What an optimal T2′ certificate looks like

Example 1: hydrazine with its N1–N2 bond stretched to 2.45 Å, in 6-311G

Hydrazine (H₄N₂, SMILES NN, with its heavy atoms numbered from the left), with its N1–N2 bond stretched from 1.43 to 2.45 Å. Its nuclei are fixed at these points, in Å:
N1 0.155 −1.215 −0.079
N2 −0.155 1.215 −0.079
H3 0.513 −1.572 0.809
H4 −0.749 −1.643 −0.253
H5 0.749 1.643 −0.253
H6 −0.513 1.572 0.809
We keep 14 electrons in 36 localized RHF/6-311G orbitals, and freeze 4 core electrons. Filled in Hartree–Fock: 1 = sp(N1), 2 = σ(N1–N2), 3 = σ(N1–H3), 4 = σ(N1–H4), 5 = sp(N2), 6 = σ(N2–H5), 7 = σ(N2–H6). Empty: 8 = σ*(N1–N2), 9 = σ*(N1–H3), 10 = σ*(N1–H4), 11 = σ*(N2–H5), 12 = σ*(N2–H6). Outer (empty, and beyond the valence shells): 13–20 = s, s′, px, py, pz, px′, py′, pz′ on N1; 21–28 = s, s′, px, py, pz, px′, py′, pz′ on N2; 29–30 = s, s′ on H3; 31–32 = s, s′ on H4; 33–34 = s, s′ on H5; 35–36 = s, s′ on H6.

H is the Hamiltonian in these orbitals, defined by its integrals rounded to doubles, and E₀ is its lowest singlet energy, in this finite basis and not the continuum. Energies are in millihartree, measured from the Hartree–Fock energy, rounded to −110.96886 hartree. Hartree–Fock means the solution that our iterations reach, which need not be the lowest. Bounds are proved, rounding errors included, and other numbers are only computed. The bounds are rounded outwards, and the windows between them come from the printed numbers. A solve can stop short of its optimum, usually by under 0.1 millihartree, so two solves of the same program can differ slightly.

A lower bound L comes from a semidefinite program that writes H − L as a sum of squares, plus terms that vanish at this electron number and spin. The P, Q and G conditions supply the squares O†O in which O is a sum of terms a_p a_q (P), of terms a†_p a†_q (Q), or of terms a†_p a_q and a constant (G). The T2′ condition supplies (C + u)†(C + u) + (C + v)(C + v)†, whose three-body parts cancel. Here C is a sum of cubic terms a†_p a_q a_r, and u and v are sums of single annihilators. We use the doublet part of T2′, in which C has spin ½ and is a sum of terms E_pq a_r, where E_pq = a†_p↑ a_q↑ + a†_p↓ a_q↓. The dual program minimizes the energy over one- and two-electron density matrices that give the vanishing terms a zero mean and no allowed square a negative one. No real state need have these relaxed density matrices. A square's mean is a quadratic form in its coefficients, so each condition says that this form's matrix has no negative eigenvalue. To write it, we normal-order the terms with respect to Hartree–Fock, and count distinct products of spin-orbital operators as orthonormal.

An upper bound comes from a trial state, for which we try two or more choices of orbitals and starting point, suggested by a rough solve with T2′, and keep the most promising. Apart from the bound, we compute the state's second-order perturbation correction, from a random sample of its terms if there are too many to sum. After the rough solve, each solve starts near the trial state's density matrices or from an earlier solution, so a relaxed value that hardly affects the lower bound can stay too close to the trial state's.

A selected-CI trial state of about 1.6 million determinants in localized orbitals gives E₀ ≤ −346.9, and second-order perturbation theory would lower its energy by 2.8. P, Q and G give E₀ ≥ −420.1, so the window between the bounds is 73.2 wide. Adding T2′ gives E₀ ≥ −353.0, a window of 6.1.

Where the energy is. The pair energy of two occupied orbitals is the mean of the terms of H that move an electron from each into the empty orbitals.
pair (a selection) | in the trial state | relaxed, with P, Q and G | relaxed, with T2′ too
1,1: sp(N1), sp(N1) | −13.0 | −17.8 | −13.4
1,4: sp(N1), σ(N1–H4) | −10.3 | −12.1 | −10.7
2,2: σ(N1–N2), σ(N1–N2) | −73.3 | −69.8 | −71.3
2,4: σ(N1–N2), σ(N1–H4) | −8.2 | −11.3 | −8.5
2,5: σ(N1–N2), sp(N2) | −9.3 | −12.2 | −9.6
2,7: σ(N1–N2), σ(N2–H6) | −8.3 | −11.4 | −8.6
3,3: σ(N1–H3), σ(N1–H3) | −19.9 | −25.4 | −20.2
4,4: σ(N1–H4), σ(N1–H4) | −19.6 | −25.3 | −20.0

Where the slack is. The certificate isn't unique, since a conserved quantity such as N̂ times an annihilator can be moved between C and u and v. We move all of those out of C, which makes its coefficients traceless. A block's weight is the sum of its squared coefficients, its rank counts its orthogonal squares that weigh over 1 millihartree, and its slack is the mean of its squares in the trial state. The slacks add up to the window, apart from rounding. A spin multiplet of squares counts once in the rank, and in full in the weight. With T2′, the ranks can depend on how many squares our solver starts with, and need not be what the optimum requires. With P, Q and G alone:
block | rank | weight | slack
singlet P | 442 | 150000 | 8.76
triplet P | 345 | 220000 | 8.52
singlet Q | 21 | 1700 | 6.60
triplet Q | 3 | 110 | 0.52
singlet G | 228 | 120000 | 34.83
triplet G | 142 | 110000 | 13.93
With T2′:
block | rank | weight | slack
singlet P | 157 | 16000 | 0.10
triplet P | 131 | 14000 | 0.02
singlet Q | 6 | 680 | 0.19
triplet Q | 0 | under 1 | 0.00
singlet G | 58 | 4600 | 0.49
triplet G | 20 | 350 | 0.00
T2′ | 40 | 240000 | 5.18

Dressed annihilators. The Hartree–Fock state is annihilated by a_s if s is empty and by a†_s if s is filled. So call a_s the leading term of s, in u if s is empty and in v if it is filled. Let Z be the Gram matrix of the T2′ squares' coefficients, shared equally between the two spins, and let W be its block on the leading terms. Column s of Z W⁻¹ defines a square τ_s with the coefficient 1 on the leading term of s and 0 on the other leading terms. Here W is nearly singular, so in forming the τ_s we don't count the leading term of 8. With no repulsion, W could be f − μ on the empty orbitals and μ − f on the filled ones, for the Fock matrix f and a Fermi level μ. The table compares them, for the valence orbitals and one outer orbital of each type. It then gives, in thousandths, the trial state's mean of the leading term's square alone (n_s or 1 − n_s, for one spin), its mean of τ_s, and the mean of τ_s at the relaxed density matrices of P, Q and G, where a negative value is a violation. We start the solver with each W_ss near |f_ss − μ|. We stop it once the bound has settled, so a W_ss that hardly affects the bound can still be well off its optimal value.
orbital (a selection) | f_ss | W_ss | leading term alone | τ_s | τ_s, relaxed
1 sp(N1) | −536 | 90 | 29.1 | 4.42 | 3.3
2 σ(N1–N2) | −360 | 87 | 229.0 | 3.41 | −19.7
3 σ(N1–H3) | −831 | 424 | 15.9 | 0.49 | −6.4
4 σ(N1–H4) | −839 | 429 | 15.6 | 0.47 | −6.6
5 sp(N2) | −536 | 90 | 29.1 | 4.47 | 3.4
6 σ(N2–H5) | −839 | 429 | 15.6 | 0.47 | −6.6
7 σ(N2–H6) | −831 | 424 | 15.9 | 0.49 | −6.4
8 σ*(N1–N2) | 64 | 23 | 250.5 | – | –
9 σ*(N1–H3) | 559 | 454 | 15.1 | 0.29 | −5.3
10 σ*(N1–H4) | 569 | 464 | 14.3 | 0.27 | −5.2
11 σ*(N2–H5) | 569 | 464 | 14.3 | 0.27 | −5.1
12 σ*(N2–H6) | 559 | 454 | 15.1 | 0.29 | −5.3
13 outer s(N1) | 2774 | 2615 | 3.3 | 0.10 | −0.6
15 outer px(N1) | 873 | 754 | 3.8 | 0.12 | −1.1
29 outer s(H3) | 441 | 436 | 0.9 | 0.10 | −0.2

Off the diagonal:
orbitals (a selection) | f_st | W_st
3,4 (occupied) | −190 | 159
1,3 (occupied) | −156 | 129
1,4 (occupied) | −155 | 128
2,5 (occupied) | −48 | 23
21,22 (empty) | 7378 | 7321
14,17 (empty) | −431 | −425
11,34 (empty) | −396 | −350
26,34 (empty) | 392 | 362

Double excitations. If the state has the amplitude t on the excitation i↑ j↓ → a↑ b↓, then to first order τ_a needs the term −t E_bj a_i and τ_i the term t E_jb a_a, in order to vanish on it. First-order perturbation theory with the diagonal of f gives t = −(ai|bj)/Δ, where Δ = f_aa + f_bb − f_ii − f_jj. The trial state's counterpart is ⟨a†_a↑ a†_b↓ a_j↓ a_i↑⟩.
i,j → a,b (a selection) | (ai|bj) | Δ | first-order t | trial state | coefficient in τ_a | in τ_i
1,1 → 8,8: sp(N1), sp(N1) → σ*(N1–N2), σ*(N1–N2) | 38 | 1200 | −0.032 | −0.026 | – | −0.123
1,1 → 9,9: sp(N1), sp(N1) → σ*(N1–H3), σ*(N1–H3) | 33 | 2190 | −0.015 | −0.020 | 0.021 | −0.021
1,2 → 8,8: sp(N1), σ(N1–N2) → σ*(N1–N2), σ*(N1–N2) | −2 | 1024 | 0.002 | 0.074 | – | 0.052
2,2 → 8,8: σ(N1–N2), σ(N1–N2) → σ*(N1–N2), σ*(N1–N2) | 202 | 848 | −0.238 | −0.359 | – | −0.486
2,2 → 8,9: σ(N1–N2), σ(N1–N2) → σ*(N1–N2), σ*(N1–H3) | 5 | 1343 | −0.004 | −0.022 | – | −0.037
2,4 → 8,8: σ(N1–N2), σ(N1–H4) → σ*(N1–N2), σ*(N1–N2) | 4 | 1327 | −0.003 | −0.016 | – | −0.018
2,4 → 8,10: σ(N1–N2), σ(N1–H4) → σ*(N1–N2), σ*(N1–H4) | 60 | 1832 | −0.033 | −0.022 | – | −0.033
2,7 → 8,12: σ(N1–N2), σ(N2–H6) → σ*(N1–N2), σ*(N2–H6) | −60 | 1814 | 0.033 | 0.022 | – | 0.033
4,2 → 8,10: σ(N1–H4), σ(N1–N2) → σ*(N1–N2), σ*(N1–H4) | 13 | 1832 | −0.007 | −0.020 | – | −0.018
5,5 → 11,11: sp(N2), sp(N2) → σ*(N2–H5), σ*(N2–H5) | 32 | 2210 | −0.014 | −0.019 | 0.020 | −0.021
5,5 → 21,21: sp(N2), sp(N2) → outer s(N2), outer s(N2) | 55 | 6620 | −0.008 | −0.019 | 0.018 | 0.012
5,5 → 21,25: sp(N2), sp(N2) → outer s(N2), outer pz(N2) | −46 | 4730 | 0.010 | 0.018 | −0.017 | −0.016
5,5 → 25,25: sp(N2), sp(N2) → outer pz(N2), outer pz(N2) | 64 | 2840 | −0.023 | −0.025 | 0.027 | −0.003
6,5 → 11,25: σ(N2–H5), sp(N2) → σ*(N2–H5), outer pz(N2) | −51 | 2828 | 0.018 | 0.019 | −0.020 | 0.019
6,6 → 11,11: σ(N2–H5), σ(N2–H5) → σ*(N2–H5), σ*(N2–H5) | 171 | 2816 | −0.061 | −0.081 | 0.069 | −0.074
6,7 → 11,12: σ(N2–H5), σ(N2–H6) → σ*(N2–H5), σ*(N2–H6) | 58 | 2798 | −0.021 | −0.021 | 0.018 | −0.018
7,2 → 8,12: σ(N2–H6), σ(N1–N2) → σ*(N1–N2), σ*(N2–H6) | −12 | 1814 | 0.007 | 0.020 | – | 0.018
7,5 → 12,23: σ(N2–H6), sp(N2) → σ*(N2–H6), outer px(N2) | −46 | 2799 | 0.016 | 0.018 | −0.019 | 0.018
7,7 → 12,12: σ(N2–H6), σ(N2–H6) → σ*(N2–H6), σ*(N2–H6) | 171 | 2780 | −0.062 | −0.083 | 0.070 | −0.076

Other terms. These are the largest coefficients of E_pq a_r in some of the τ_s. Before each we give the integral (sr|pq), to which its product with a†_s contributes.

τ_4, led by σ(N1–H4):
p,q,r | (sr|pq) | coefficient
32,32,4: outer s′(H4), outer s′(H4), σ(N1–H4) | 666 | −0.25
32,32,10: outer s′(H4), outer s′(H4), σ*(N1–H4) | −151 | 0.13
10,10,4: σ*(N1–H4), σ*(N1–H4), σ(N1–H4) | 676 | −0.13
18,18,1: outer px′(N1), outer px′(N1), sp(N1) | 5 | 0.12
4,4,4: σ(N1–H4), σ(N1–H4), σ(N1–H4) | 765 | −0.12
18,10,10: outer px′(N1), σ*(N1–H4), σ*(N1–H4) | −70 | −0.11
31,32,4: outer s(H4), outer s′(H4), σ(N1–H4) | 64 | −0.09
15,15,1: outer px(N1), outer px(N1), sp(N1) | −2 | 0.09

τ_7, led by σ(N2–H6):
p,q,r | (sr|pq) | coefficient
36,36,7: outer s′(H6), outer s′(H6), σ(N2–H6) | 664 | −0.25
28,28,5: outer pz′(N2), outer pz′(N2), sp(N2) | 2 | 0.13
12,12,7: σ*(N2–H6), σ*(N2–H6), σ(N2–H6) | 673 | −0.13
36,36,12: outer s′(H6), outer s′(H6), σ*(N2–H6) | −152 | 0.12
7,7,7: σ(N2–H6), σ(N2–H6), σ(N2–H6) | 758 | −0.12
25,25,5: outer pz(N2), outer pz(N2), sp(N2) | −4 | 0.10
28,12,12: outer pz′(N2), σ*(N2–H6), σ*(N2–H6) | 68 | 0.10
35,36,7: outer s(H6), outer s′(H6), σ(N2–H6) | 64 | −0.10

τ_25, led by outer pz(N2):
p,q,r | (sr|pq) | coefficient
28,12,12: outer pz′(N2), σ*(N2–H6), σ*(N2–H6) | 36 | 0.05
22,22,12: outer s′(N2), outer s′(N2), σ*(N2–H6) | 199 | 0.05
25,5,25: outer pz(N2), sp(N2), outer pz(N2) | −44 | 0.04
34,34,5: outer s′(H5), outer s′(H5), sp(N2) | −13 | 0.04
7,7,7: σ(N2–H6), σ(N2–H6), σ(N2–H6) | 85 | 0.04
12,12,7: σ*(N2–H6), σ*(N2–H6), σ(N2–H6) | 75 | 0.04
27,24,12: outer py′(N2), outer py(N2), σ*(N2–H6) | 40 | 0.03
33,33,5: outer s(H5), outer s(H5), sp(N2) | 0 | 0.03

How the squares rebuild H. The term a†_s↑ a†_p↓ a_q↓ a_r↑ has the coefficient (sr|pq) in H. The T2′ squares supply it through products of a cubic term with a single operator from u or v, which can carry any of the four indices, and through products of two cubic terms. Up to rounding, the parts in each row add up to the integral.
integral (a selection) | value | single s | single r | single p | single q | two cubic terms | P | Q and G
(1,2|1,8) | 33 | 6 | −2 | 7 | 0 | 6 | 0 | 15
(2,5|21,24) | −31 | −8 | −5 | −13 | 1 | −5 | 0 | 0
(2,8|2,8) | 202 | 49 | 10 | 49 | 10 | 65 | 1 | 21
(2,8|16,8) | 91 | 13 | 1 | 31 | 0 | 32 | 0 | 13
(3,9|3,9) | 171 | 28 | 37 | 28 | 37 | 8 | 12 | 21
(4,32|10,32) | −89 | −6 | −35 | 1 | −37 | 0 | −12 | 0
(11,34|11,34) | 107 | −1 | 14 | −1 | 14 | −3 | 84 | 0
(12,36|12,36) | 106 | −1 | 16 | −1 | 16 | −3 | 78 | 0

Example 2: hydrazoic acid with its N1–H bond stretched to 1.60 Å, in 6-31G*

The definitions and methods carry over from above, with every symbol now referring to this example.

Hydrazoic acid (HN₃, SMILES N=[N+]=[N-], with its heavy atoms numbered from the left), with its N1–H bond stretched from 1.00 to 1.60 Å. Its nuclei are fixed at these points, in Å:
N1 0.156 −1.055 0
N2 −0.023 0.118 0
N3 0.017 1.237 0
H −1.053 −2.103 0
We keep 16 electrons in 41 localized RHF/6-31G* orbitals, and freeze 6 core electrons. Filled in Hartree–Fock: 1 = sp(N1), 2 = σ(N1–N2), 3 = πz(N1–N2), 4 = σ(N1–H), 5 = σ(N2–N3), 6 = π(N2–N3), 7 = πz(N2–N3), 8 = sp(N3). Empty: 9 = σ*(N1–N2), 10 = πz*(N1–N2–N3), 11 = σ*(N1–H), 12 = π*(N2–N3), 13 = σ*(N2–N3). Outer (empty, and beyond the valence shells): 14–22 = s, px, py, pz, dxy, dyz, dz², dxz, dx²−y² on N1; 23–31 = s, px, py, pz, dxy, dyz, dz², dxz, dx²−y² on N2; 32–40 = s, px, py, pz, dxy, dyz, dz², dxz, dx²−y² on N3; 41 = s on H.

Energies are in millihartree, measured from the Hartree–Fock energy, rounded to −163.71756 hartree.

A selected-CI trial state of about 500,000 determinants in localized orbitals gives E₀ ≤ −512.3, and second-order perturbation theory would lower its energy by 22.1. P, Q and G give E₀ ≥ −711.5, so the window between the bounds is 199.2 wide. Adding T2′ gives E₀ ≥ −547.2, a window of 34.9.

Where the energy is.
pair (a selection) | in the trial state | relaxed, with P, Q and G | relaxed, with T2′ too
1,1: sp(N1), sp(N1) | −18.7 | −31.0 | −20.7
1,3: sp(N1), πz(N1–N2) | −23.2 | −30.0 | −26.0
2,2: σ(N1–N2), σ(N1–N2) | −16.5 | −28.7 | −17.9
2,3: σ(N1–N2), πz(N1–N2) | −23.2 | −33.3 | −25.3
4,4: σ(N1–H), σ(N1–H) | −39.5 | −46.3 | −41.0
5,6: σ(N2–N3), π(N2–N3) | −23.6 | −34.2 | −25.6
5,7: σ(N2–N3), πz(N2–N3) | −22.6 | −33.0 | −24.8
6,6: π(N2–N3), π(N2–N3) | −23.7 | −31.2 | −24.8
6,7: π(N2–N3), πz(N2–N3) | −35.1 | −43.9 | −37.2
8,8: sp(N3), sp(N3) | −21.3 | −32.3 | −23.1

Where the slack is. With P, Q and G alone:
block | rank | weight | slack
singlet P | 554 | 55000 | 29.60
triplet P | 438 | 110000 | 21.08
singlet Q | 23 | 1800 | 9.41
triplet Q | 3 | 230 | 1.46
singlet G | 264 | 77000 | 104.40
triplet G | 157 | 36000 | 33.15
With T2′:
block | rank | weight | slack
singlet P | 178 | 11000 | 0.52
triplet P | 108 | 7000 | 0.03
singlet Q | 2 | 160 | 0.12
triplet Q | 0 | under 1 | 0.00
singlet G | 28 | 7200 | 4.73
triplet G | 3 | 14 | 0.00
T2′ | 48 | 110000 | 29.43

Dressed annihilators. Here W is nearly singular, so in forming the τ_s we don't count the leading term of 11.
orbital (a selection) | f_ss | W_ss | leading term alone | τ_s | τ_s, relaxed
1 sp(N1) | −705 | 280 | 18.9 | 2.89 | −11.3
2 σ(N1–N2) | −1288 | 805 | 13.5 | 1.26 | −13.6
3 πz(N1–N2) | −507 | 142 | 32.1 | 4.01 | 22.5
4 σ(N1–H) | −529 | 230 | 65.9 | 3.35 | −24.1
5 σ(N2–N3) | −1392 | 891 | 11.2 | 1.02 | −10.7
6 π(N2–N3) | −664 | 288 | 35.8 | 2.86 | −21.4
7 πz(N2–N3) | −606 | 224 | 31.8 | 2.71 | 6.9
8 sp(N3) | −730 | 289 | 15.6 | 1.68 | −8.8
9 σ*(N1–N2) | 888 | 693 | 12.3 | 1.07 | −7.2
10 πz*(N1–N2–N3) | 256 | 186 | 47.2 | 3.07 | −31.2
11 σ*(N1–H) | 148 | 85 | 58.5 | – | –
12 π*(N2–N3) | 241 | 151 | 42.5 | 4.05 | −23.2
13 σ*(N2–N3) | 1065 | 871 | 10.4 | 0.82 | −5.5
14 outer s(N1) | 1417 | 1261 | 2.9 | 0.26 | −0.4
15 outer px(N1) | 1067 | 911 | 2.7 | 0.33 | −0.4
18 outer dxy(N1) | 2372 | 2133 | 1.7 | 0.19 | −1.1
41 outer s(H) | 917 | 723 | 0.4 | 0.10 | −0.1

Off the diagonal:
orbitals (a selection) | f_st | W_st
1,2 (occupied) | −217 | 182
5,8 (occupied) | −193 | 166
3,7 (occupied) | −151 | 122
1,4 (occupied) | −136 | 107
29,31 (empty) | 629 | 580
28,37 (empty) | 574 | 537
27,36 (empty) | 565 | 529
19,28 (empty) | 548 | 511

Double excitations.
i,j → a,b (a selection) | (ai|bj) | Δ | first-order t | trial state | coefficient in τ_a | in τ_i
1,1 → 12,12: sp(N1), sp(N1) → π*(N2–N3), π*(N2–N3) | 34 | 1892 | −0.018 | −0.022 | 0.035 | −0.033
2,2 → 9,9: σ(N1–N2), σ(N1–N2) → σ*(N1–N2), σ*(N1–N2) | 177 | 4352 | −0.041 | −0.046 | 0.046 | −0.045
2,3 → 9,10: σ(N1–N2), πz(N1–N2) → σ*(N1–N2), πz*(N1–N2–N3) | 106 | 2939 | −0.036 | −0.037 | 0.039 | −0.039
3,1 → 10,12: πz(N1–N2), sp(N1) → πz*(N1–N2–N3), π*(N2–N3) | −39 | 1709 | 0.023 | 0.026 | −0.035 | 0.044
3,3 → 10,10: πz(N1–N2), πz(N1–N2) → πz*(N1–N2–N3), πz*(N1–N2–N3) | 118 | 1526 | −0.077 | −0.089 | 0.104 | −0.122
3,3 → 17,17: πz(N1–N2), πz(N1–N2) → outer pz(N1), outer pz(N1) | 84 | 2958 | −0.028 | −0.027 | 0.033 | −0.009
3,4 → 10,12: πz(N1–N2), σ(N1–H) → πz*(N1–N2–N3), π*(N2–N3) | 49 | 1533 | −0.032 | −0.029 | 0.045 | −0.049
3,7 → 10,10: πz(N1–N2), πz(N2–N3) → πz*(N1–N2–N3), πz*(N1–N2–N3) | −7 | 1625 | 0.004 | 0.028 | −0.037 | 0.031
4,4 → 11,11: σ(N1–H), σ(N1–H) → σ*(N1–H), σ*(N1–H) | 169 | 1354 | −0.125 | −0.202 | – | −0.179
4,4 → 11,12: σ(N1–H), σ(N1–H) → σ*(N1–H), π*(N2–N3) | 5 | 1447 | −0.003 | 0.029 | – | 0.047
4,4 → 12,12: σ(N1–H), σ(N1–H) → π*(N2–N3), π*(N2–N3) | 39 | 1540 | −0.025 | −0.027 | 0.032 | −0.038
4,6 → 12,12: σ(N1–H), π(N2–N3) → π*(N2–N3), π*(N2–N3) | 19 | 1675 | −0.011 | −0.024 | 0.027 | −0.026
5,5 → 13,13: σ(N2–N3), σ(N2–N3) → σ*(N2–N3), σ*(N2–N3) | 173 | 4914 | −0.035 | −0.039 | 0.038 | −0.037
6,4 → 11,12: π(N2–N3), σ(N1–H) → σ*(N1–H), π*(N2–N3) | −20 | 1582 | 0.013 | 0.033 | – | 0.039
6,5 → 12,13: π(N2–N3), σ(N2–N3) → π*(N2–N3), σ*(N2–N3) | 125 | 3362 | −0.037 | −0.035 | 0.038 | −0.039
6,6 → 12,12: π(N2–N3), π(N2–N3) → π*(N2–N3), π*(N2–N3) | 151 | 1810 | −0.083 | −0.099 | 0.097 | −0.107
7,5 → 10,13: πz(N2–N3), σ(N2–N3) → πz*(N1–N2–N3), σ*(N2–N3) | −118 | 3319 | 0.036 | 0.034 | −0.037 | 0.041
7,6 → 10,12: πz(N2–N3), π(N2–N3) → πz*(N1–N2–N3), π*(N2–N3) | −113 | 1767 | 0.064 | 0.059 | −0.072 | 0.079
7,7 → 10,10: πz(N2–N3), πz(N2–N3) → πz*(N1–N2–N3), πz*(N1–N2–N3) | 135 | 1724 | −0.078 | −0.087 | 0.096 | −0.110
8,8 → 12,12: sp(N3), sp(N3) → π*(N2–N3), π*(N2–N3) | 69 | 1942 | −0.036 | −0.044 | 0.045 | −0.070
8,8 → 32,32: sp(N3), sp(N3) → outer s(N3), outer s(N3) | 87 | 4172 | −0.021 | −0.025 | 0.026 | −0.017

Other terms.

τ_3, led by πz(N1–N2):
p,q,r | (sr|pq) | coefficient
17,17,3: outer pz(N1), outer pz(N1), πz(N1–N2) | 486 | −0.21
20,20,10: outer dz²(N1), outer dz²(N1), πz*(N1–N2–N3) | 142 | −0.19
21,21,10: outer dxz(N1), outer dxz(N1), πz*(N1–N2–N3) | 136 | −0.18
1,1,10: sp(N1), sp(N1), πz*(N1–N2–N3) | 148 | −0.18
17,17,10: outer pz(N1), outer pz(N1), πz*(N1–N2–N3) | 116 | −0.18
20,20,3: outer dz²(N1), outer dz²(N1), πz(N1–N2) | 589 | −0.17
19,19,10: outer dyz(N1), outer dyz(N1), πz*(N1–N2–N3) | 131 | −0.17
14,14,10: outer s(N1), outer s(N1), πz*(N1–N2–N3) | 105 | −0.16

τ_10, led by πz*(N1–N2–N3):
p,q,r | (sr|pq) | coefficient
1,1,3: sp(N1), sp(N1), πz(N1–N2) | 148 | 0.18
8,8,7: sp(N3), sp(N3), πz(N2–N3) | 153 | 0.16
20,20,3: outer dz²(N1), outer dz²(N1), πz(N1–N2) | 142 | 0.15
21,21,3: outer dxz(N1), outer dxz(N1), πz(N1–N2) | 136 | 0.15
14,14,3: outer s(N1), outer s(N1), πz(N1–N2) | 105 | 0.15
19,19,3: outer dyz(N1), outer dyz(N1), πz(N1–N2) | 131 | 0.14
3,3,3: πz(N1–N2), πz(N1–N2), πz(N1–N2) | 87 | 0.13
17,17,3: outer pz(N1), outer pz(N1), πz(N1–N2) | 116 | 0.13

How the squares rebuild H.
integral (a selection) | value | single s | single r | single p | single q | two cubic terms | P | Q and G
(1,3|14,17) | 66 | 24 | 13 | 3 | 9 | 11 | 1 | 6
(2,9|2,9) | 177 | 35 | 34 | 35 | 34 | 6 | 4 | 27
(4,11|15,11) | 80 | 7 | 2 | 19 | −2 | 26 | 11 | 17
(4,41|11,41) | −71 | −5 | −22 | 0 | −23 | −5 | −16 | 0
(5,6|5,6) | 86 | 26 | 7 | 26 | 7 | 5 | 1 | 14
(5,7|5,7) | 85 | 24 | 7 | 24 | 7 | 6 | 1 | 15
(5,13|5,13) | 173 | 33 | 37 | 33 | 37 | 5 | 3 | 27
(7,8|32,35) | 60 | 15 | 18 | 11 | 0 | 9 | 0 | 6
(11,41|11,41) | 103 | 1 | 26 | 1 | 26 | 2 | 49 | 0
(32,35|32,35) | 89 | 2 | 6 | 2 | 6 | 18 | 46 | 10